A Delsarte–Yudin test of an eigenspace embedding of the point graph of a generalized quadrangle of order (3, 3) as a ground state of 1/(r² + 2) on S¹⁴

N = 40 classical particles lie on the unit sphere in ℝ¹⁵, and r is the chord between two. The energy E sums 1/(r² + 2) over all 780 pairs, and E₀ is its minimum. The candidate is the vertices of the point graph of a generalized quadrangle of order (3, 3), which is distance-regular with intersection array {12, 9; 1, 4}, projected on the eigenspace −4 of its adjacency matrix and normalized.

Bounds are rounded outwards (lower ones down, upper ones up). Unlike other decimals, differences from a bound (also as percentages) use its printed value.

A vertex has 12, 27 others at graph distances 1, 2. The eigenvalue equation for the inner products t_i at distance i reads 12t₁ = −4, 1 + 2t₁ + 9t₂ = −4t₁, so they are −1/3, 1/9. Their squares sum to 8/3 over all vertices, which confirms the dimension 40/(8/3) = 15.

With t = x·y = 1 − r²/2, a pair has f(t) = 1/(4 − 2t). The zonal polynomials of S¹⁴ are P₁ = t, P₂ = (15t² − 1)/14, P₃ = (17t³ − 3t)/14, P₄ = (323t⁴ − 102t² + 3)/224, … Decimals are calculated from unrounded values, and then rounded.
t | partners n | f | P₂ | P₃ | P₄
−1/3 | 12 | 3/14 | 1/21 | 5/189 | −11/567
1/9 | 27 | 9/34 | −11/189 | −113/5103 | 367/45927
So E/N = ½ Σ n f = 2313/476. The candidate's structure factors S_k = 1 + Σ n P_k are S₁ = 0, S₂ = 0, S₃ = 136/189, S₄ = 1672/1701, so it's a 2-design. Any configuration's S_k are sums of squares, and for h = Σ c_k P_k,
2E/N = 40c₀ − h(1) + Σ n (f − h) + Σ_(k≥1) c_k S_k.
A bound needs h ≤ f and c₁, c₂, … ≥ 0.

Interpolating f at its own −1/3, −1/3, 1/9, 1/9 gives Newton coefficients 3/14, 9/98, 81/1666, 729/28322, and h = 2571/10115 + (62469/481474) P₁ + (594/10115) P₂ + (729/34391) P₃. It proves E₀/N ≥ 4.85161, and misses the candidate by (c₃S₃)/2 ≈ 0.00763.

In an ideal 3-design, the 39 partners would have Σt = −1, Σt² = 5/3, Σt³ = −1. Gauss quadrature puts them at the roots of 36t² + 21t − 1, that is at −0.6276, 0.0443, with weights 4.06, 34.94. Let h touch f nearby. The divided differences of f at −2/3, −2/3, 0, 0 are
order 0: 3/16, 3/16, 1/4, 1/4
order 1: 9/128, 3/32, 1/8
order 2: 9/256, 3/64
order 3: 9/512
Newton's products expand as
t + 2/3 = 2/3 + P₁
(t + 2/3)² = 23/45 + (4/3) P₁ + (14/15) P₂
(t + 2/3)²t = 4/45 + (95/153) P₁ + (56/45) P₂ + (14/17) P₃
So h = 65/256 + (1115/8704) P₁ + (7/128) P₂ + (63/4352) P₃. The slack f − h = (9/512)(t + 2/3)²t²/(2 − t) is nonnegative on [−1, 1). Hence E₀/N ≥ (40c₀ − h(1))/2 = (40 × 65/256 − 231/512)/2, and
4.85253 ≤ E₀/N ≤ 4.85925.

These bounds differ by 0.00672, which is 6.7% of the 0.101 saved over random positions. Of the slack, 8.3% comes from t = −1/3, 14.0% from t = 1/9 and 77.7% from S₃. The candidate is not a ground state: numerical descent reaches a verified E/N ≤ 4.85393, which is below the candidate's E/N by 0.00531, or 79% of the gap. So 4.85253 ≤ E₀/N ≤ 4.85393.

Lower degrees give 4.813 (degree 1, contacts at −0.026) and 4.847 (degree 2, contacts at −1, 0.018).